Ground state of 20 particles with the Coulomb repulsion 1/r on a cone

20 identical classical particles lie on the cone z = 4ρ, ρ ≤ 1 (ρ is the distance from the z axis). Each of the 190 pairs adds v = 1/r, with r the straight-line distance. Enclose the lowest energy E₀ over all configurations.

Bounds are rounded outwards (lower ones down, upper ones up). Gaps come from the printed bounds.

The tangent in r² at r = 3.08 gives v ≥ 0.48701 − 0.017113r² (rounded outwards). All points lie in a ball of squared radius 289/64, so Σ_pairs r² ≤ 1806.25, and E₀ ≥ 61.6. A regular 20-gon at ρ = 1 has the distances 0.313, 0.618, 0.908, 1.176, 1.414, 1.618, 1.782, 1.902, 1.975, 2. Unrounded, they give v = 3.196, 1.618, 1.101, 0.8507, 0.7071, 0.6180, 0.5612, 0.5257, 0.5062, 0.5000, so E₀ ≤ 198.7.

The best of 600 numerical descents (point group C1), with its particles grouped by place on the meridian, and with distances and energies from the unrounded positions:
particles | ρ | z | azimuths φ (°) | nearest r | Σv within
1 | 0 | 0 | – | 0.407 | 0
1 | 0.099 | 0.395 | 76 | 0.407 | 0
1 | 0.207 | 0.827 | 251 | 0.529 | 0
1 | 0.299 | 1.198 | 54 | 0.623 | 0
1 | 0.405 | 1.618 | 205 | 0.8 | 0
1 | 0.487 | 1.948 | 325 | 0.843 | 0
1 | 0.524 | 2.097 | 97 | 0.892 | 0
1 | 0.683 | 2.731 | 220 | 0.992 | 0
3 | 0.73 to 0.76 | 2.94 to 3.02 | 36 136 304 | 0.99 to 1.06 | 2.483
9 | 1 | 4 | 0 40 80 120 161 201 240 279 320 | 0.67 to 0.68 | 29.926
Pairs between rows add 85.853. The total, verified and rounded up, gives E₀ ≤ 118.27.

Let K(x, x′) = Σ_m K_m(s, s′) cos m(φ − φ′), s being the place on the meridian. If each K_m is a positive semidefinite form in a few functions of s, then Σ_ij K, with i = j included, is a sum of squares. Subtracting it and sharing the one-body terms among the pairs gives E₀ ≥ 190 min [v − 2K(x, x′) + W(x) + W(x′)] with W = −K(x, x)/19. With functions adapted to the trial configuration above, a semidefinite program picks K at sampled positions, and the minimum is then bounded rigorously on small cells that cover all positions. Its dual, the relaxed optimum, is a pair distribution that no configuration need have. The table gives its (uncertified) particle count and mean z in zones cut midway between the rows above. Gaps are relative to 20a|v′(a)| = 29.2, with a = 0.684 the median nearest distance.
functions for m = 0, 1, … | relaxed optimum | lower bound | gap | seconds
6 2 1 | 2.97 at ≈0, 0.01 at 0.42, 0.74 at 0.85, 0.02 at 1.16, 2.94 at 1.53, 0.02 at 1.96, 0.83 at 2.26, 1.17 at 2.75, 0.74 at 3.1, 10.56 at 3.98 | 104.8 | 46% | 4.2
8 4 3 1 | 2.05 at ≈0, 0.35 at 0.58, 1.68 at 0.9, 0.23 at 1.17, 1.47 at 1.68, 0.14 at 2, 0.85 at 2.26, 2.06 at 2.55, 0.91 at 3.16, 10.26 at 3.99 | 112.88 | 18% | 4.7
11 7 5 3 2 1 | 1.34 at ≈0, 1.27 at 0.55, 0.26 at 0.79, 1.29 at 1.21, 0.69 at 1.5, 1.11 at 1.9, 1 at 2.19, 1.29 at 2.67, 2.16 at 2.97, 9.59 at 3.99 | 117.02 | 4.3% | 6.0
13 11 9 7 5 4 2 1 1 | 1.17 at ≈0, 1.22 at 0.49, 0.39 at 0.9, 1.39 at 1.17, 0.32 at 1.51, 1.85 at 1.89, 0.52 at 2.19, 1.09 at 2.64, 2.8 at 2.96, 9.25 at 4 | 117.80 | 1.6% | 10
13 12 12 11 10 8 6 5 3 2 1 1 | 1.15 at ≈0, 1.18 at 0.48, 0.58 at 0.9, 1.29 at 1.2, 0.38 at 1.59, 1.64 at 1.88, 0.7 at 2.19, 0.9 at 2.62, 2.95 at 2.95, 9.23 at 4 | 117.83 | 1.5% | 16

A harmonic costs nothing on a thin ring where its own sum vanishes. On the trial's largest row, the unrounded angles give Σ_ij cos m(φ − φ′) = 0.0009, 0.003, 0.001, 0.001, 0.003, 0.004, 0.04, 0.06, 80.69, 0.08, 0.1 for m = 1 to 11. Most of the best kernel's gap of 0.44 is lost in passing from sampled positions to whole cells.

The number n of particles with z < 3.5 is 11 in the trial and 10.77 in the best kernel's relaxed optimum. Once n is fixed, pairs with two, one or no particles there can have separate minima. For n = 11 a new kernel gives 55 × 0.62485 + 99 × 0.62629 + 36 × 0.60146 ≥ 118.02. One more kernel is made for n = 0 to 10 together and one for n = 12 to 20 together (26 s in all), and each n takes the best bound from any kernel, the earlier ones included:
n | E, at least
0 to 8 | 119.51
9 | 118.87
10 | 118.24
11 | 118.02
12 | 118.50
13 | 119.22
14 to 20 | 119.93
Bounds above 118.27 rule out all but n = 10 and 11 for a ground state. In all, 118.02 ≤ E₀ ≤ 118.27, a gap of 0.86% against the tangent's 194%.